Barta's bound for the XXZ model on a 14-site fragment of the square lattice

For 14 spins 1/2, H = Σ (SᵢˣSⱼˣ + SᵢʸSⱼʸ + 0.5 SᵢᶻSⱼᶻ) over 15 bonds: 1–2, 2–5, 3–4, 3–6, 5–7, 6–11, 7–8, 8–9, 8–12, 9–10, 9–13, 10–11, 10–14, 12–13, 13–14. Bound the lowest energy E with total Sᶻ = 0, and the step from E to the lowest energy with Sᶻ = 1.

Bounds are rounded outwards (lower ones down, upper ones up) unless marked “about”, and the stars' minima are rounded down. Errors and the step's range come from the printed bounds.

Rotating the sublattice {1,4,5,6,8,10,13} by π about z (Marshall) makes every exchange element −1/2, so E ≥ min Hψ/ψ for any ψ > 0 on the 3432 configurations with 7 spins down. If a counts antiparallel bonds, ψ = 1 has Hψ/ψ = 1.875 − 0.75a. As a is at most 15 and averages 15×2×7×7/(14×13) = 105/13, −9.375 ≤ E ≤ −4.182.

Take ψ = tᵃ with t = 1.25. Exchanging an antiparallel bond's spins adds −½t^(the change in a) to the diagonal energy. The worst configuration at each a:
a | configurations | down spins of the worst | Hψ/ψ
15 | 2 | {1,4,5,6,8,10,13} | −1.875 − ½(2t⁻¹ + 4t⁻² + 6t⁻³ + 3t⁻⁴) ≥ −6.106
14 | 8 | {2,4,6,7,8,10,13} | −1.625 − ½(1 + 3t⁻¹ + 4t⁻² + 4t⁻³ + 2t⁻⁴) ≥ −6.039
13 | 20 | {2,4,6,7,9,10,12} | −1.375 − ½(t + 1 + 4t⁻¹ + 5t⁻² + 2t⁻³) ≥ −6.212
12 | 92 | {2,4,6,7,9,10,13} | −1.125 − ½(t² + t + 6t⁻¹ + 4t⁻²) ≥ −6.212
11 | 218 | {1,4,5,6,8,9,10} | −0.875 − ½(t⁴ + 2t + 4t⁻¹ + 4t⁻²) ≥ −6.226
10 | 404 | {1,3,5,6,8,9,13} | −0.625 − ½(t⁴ + t² + 2t + 4t⁻¹ + 2t⁻²) ≥ −6.117
9 | 650 | {1,4,6…10} | −0.375 − ½(t⁴ + t³ + t² + 2t + 2t⁻¹ + 2t⁻²) ≥ −6.044
8 | 724 | {1,3,7…11} | −0.125 − ½(t⁴ + 2t³ + t² + t + 1 + t⁻¹ + t⁻²) ≥ −5.926
7 | 644 | {1,4,7…11} | 0.125 − ½(t⁴ + 2t³ + 2t² + 2t) ≥ −5.862
6 | 392 | {4,5,7…11} | 0.375 − ½(t⁴ + 2t³ + 2t² + t) ≥ −4.987
5 | 186 | {5…11} | 0.625 − ½(t⁴ + 2t³ + 2t²) ≥ −4.112
4 | 72 | {3,4,6,7,8,11,12} | 0.875 − ½(t⁴ + 2t³ + t²) ≥ −3.081
3 | 16 | {1,2,4,5,7,8,12} | 1.125 − ½(t⁴ + t³ + t) ≥ −1.698
2 | 4 | {1…7} | 1.375 − ½(t³ + t²) ≥ −0.383
So E ≥ −6.226. Raising t worsens the row a = 11, and lowering it a = 13. Numerically, those values of a hold 22% and 12% of the true state's weight.

For comparison, a star of d bonds with Sᶻ = m has its lowest level at −Δ/4 − ½√((d+1)²/4 + (Δ² − 1)m²) if |m| ≤ (d − 1)/2, where Δ = 0.5 is the zz coupling. Its polarized states, at Δd/4, lie higher. H is the sum of the stars of 2 and 3 bonds around {2,3,7,9,11,12,14}, with the minima −0.125 − ½√(1.5² − 0.75×0.5²) and −0.125 − 4/4, so E ≥ −6×0.844 − 1.125 = −6.189.

The eigenvector certifies −5.58560 ≤ E ≤ −5.58559. Barta's and Rayleigh's bounds, each optimized, with parameters counted after symmetry and errors relative to that upper end:
  tᵃ (1 parameter): −6.223 (11%) and −5.183 (7.2%)
  a factor per bond (8 parameters): −5.966 (6.8%) and −5.390 (3.5%)
  + pairs at distance 2 (17 parameters, 0.1 s): −5.861 (4.9%) and −5.489 (1.7%)
  + all pairs (41 parameters, 0.4 s): −5.668 (1.5%) and −5.5834 (0.039%)
Rayleigh's best t is about 1.419, and at its unrounded value Barta's bound is about −8.2.

With 6 spins down, such functions give [−5.427, −5.2998]. So by them alone the step lies between −5.427 + 5.5834 = 0.1564 and −5.2998 + 5.668 = 0.3682. That sector's eigenvector certifies [−5.30843, −5.30842], and the two eigenvectors narrow the difference to [0.27716, 0.27718].